Heat-bath dynamics of a lattice gas with excluded distances

Each site of an infinite chain is empty (0) or holds a particle (1). There may be no pair of particles at distance 2. A configuration's weight has a factor 4 for each particle and 1/2 for each pair of particles at distance 1. At rate 1 each site is redrawn given all the others. Bound the generator's gap Δ in equilibrium.

All bounds are rounded outwards (lower ones down, upper ones up). The percentage width comes from the printed bounds, as does the percentage after “at least”, which is rounded down.

Minus the generator is H = Σhᵢ, with projectors hᵢ = 1 − (conditional average over site i). In each context, with a dot for that site, the odds of 0:1 are
1:4 in 00·00
1:2 in 00·10 01·00
Elsewhere its value is forced.
The moves connect all fillings of 3 or more sites, so only constants are invariant.

Path coupling gives Δ ≥ κ if a one-site difference between two copies always heals faster, by κ, than it spreads. It spreads to a neighbour at the difference of that neighbour's two flip rates. The worst contexts, one for each net rate:
context | healing rate | spreading rates at offsets −2,−1,1,2 | net
0000·0001 | 1 | 4/5, 2/15, 2/15, 0 | −1/15
0100·0010 | 1 | 2/3, 0, 0, 2/3 | −1/3
0001·0010 | 1 | 2/3, 2/15, 0, 2/3 | −7/15
0000·0010 | 1 | 4/5, 2/15, 0, 2/3 | −3/5
0000·0000 | 1 | 4/5, 2/15, 2/15, 4/5 | −13/15
So it fails.

H² is H plus anticommutators, and only nearby ones can be negative. They obey {hᵢ,hⱼ} ≥ −c(hᵢ + hⱼ), with c the largest canonical correlation below 1 between the two sites, given the rest. The leading cases at each distance, one for each nonzero value:
context | joint weights | c²
00··00 | [[1,4], [4,8]] | 8²/(5·12·5·12) = 4/225
00·0·00 | [[1,4], [4,0]] | 16²/(5·4·5·4) = 16/25
00·0·10 | [[1,2], [4,0]] | 8²/(3·4·5·2) = 8/15
00·1·00 | [[1,2], [2,0]] | 4²/(3·2·3·2) = 4/9
So c ≤ 2/15 and 4/5 at distances 1 and 2: H² ≥ (1 − 2Σc)H has coefficient −13/15 and fails.

The transfer matrix on 00, 01, 10, 11 is [[1,4,0,0], [0,0,1,2], [1,0,0,0], [0,0,1,0]]. From x⁴ − x³ − 4x − 8 = 0 its top eigenvalue is 2.346, with left vector (1, 1.705, 1.346, 1.453) and right (1, 0.3365, 0.4262, 0.1817). Unrounded, these give P(000) = 0.17674, P(001) = 0.23792, P(010) = 0.12844, P(011) = 0.10949, P(100) = 0.23792, P(110) = 0.10949.

Upper bounds. A test function Σₓe^(ikx)uₓ gives Δ ≤ f/S, its Dirichlet form over its variance, per site. Below, [w] is 1 where the string w occurs and 0 elsewhere. For u = [0] at k = π/2, f sums probability × rate × |change|² over one direction of each move that contributes: (1→0)1 0.1095 × 1/3 × 1; 0(1→0)0 0.1284 × 1/5 × 1; 1(1→0) 0.1095 × 1/3 × 1. S is the Fourier sum of the covariances at all distances, and both come from unrounded values. The best few distinct bounds from each length of string, with k the best multiple of π/2 or π/3 for each u:
u | mean | covariance at distance 0, 1, … | k | S | f | Δ ≤
[0] | 0.653 | 0.227, −0.0112, −0.121 | π/2 | 0.726 | 0.0987 | 0.136
[00] | 0.415 | 0.243, 0.00479, −0.0966 | π/2 | 0.685 | 0.124 | 0.182
[01] | 0.238 | 0.181, −0.0566, −0.0566 | π/2 | 0.435 | 0.0987 | 0.227
[001] | 0.238 | 0.181, −0.0566, −0.0566 | π/2 | 0.435 | 0.0987 | 0.227
[011] | 0.109 | 0.0975, −0.0120, −0.0120 | π/2 | 0.186 | 0.0730 | 0.393
[1001] | 0.137 | 0.118, −0.0186, −0.0186, 0.0236 | π/2 | 0.2085 | 0.07136 | 0.343
Optimizing u on 3, 4, 5, 7, 9 sites (2, 3, 6, 15, 40 parameters, 0.06 s) gives Δ ≤ 0.131, 0.131, 0.1108, 0.1105, 0.1105 at k = 25π/48.

Lower bounds. Let εₘ be the least nonzero level of m consecutive terms with the worst fixed boundary. Terms more than 2 apart commute, so their products are ≥ 0, and ‖h‖ ≤ 1. Squaring the block and adding its translates, as Knabe did, then gives Δ ≥ (mεₘ − 2²)/(m − 2), which no length below makes positive. A semidefinite program also finds a γ for which H² − γH splits into positive m-term pieces and positive distant products, so Δ ≥ γ.
m | largest matrix | εₘ ≥ | that boundary | unknowns in the program | γ | seconds
3 | 6 | 0.2697 | 00…10 | 12 | fails (≈ −0.44) | 0.02
4 | 9 | 0.2335 | 00…00 | 43 | fails (≈ −0.44) | 0.02
5 | 15 | 0.1775 | 01…10 | 130 | 0.0250 | 0.1
6 | 25 | 0.1853 | 00…10 | 371 | 0.0327 | 0.2
7 | 40 | 0.1827 | 00…10 | 1020 | 0.1048 | 0.7
8 | 64 | 0.1700 | 00…00 | 2754 | 0.1079 | 7
9 | 104 | 0.1538 | 01…10 | 7344 | 0.1087 | 67

So 0.1087 ≤ Δ ≤ 0.1105, a width of 1.6% of the upper bound. The level ε₉ exceeds Δ by at least 39%.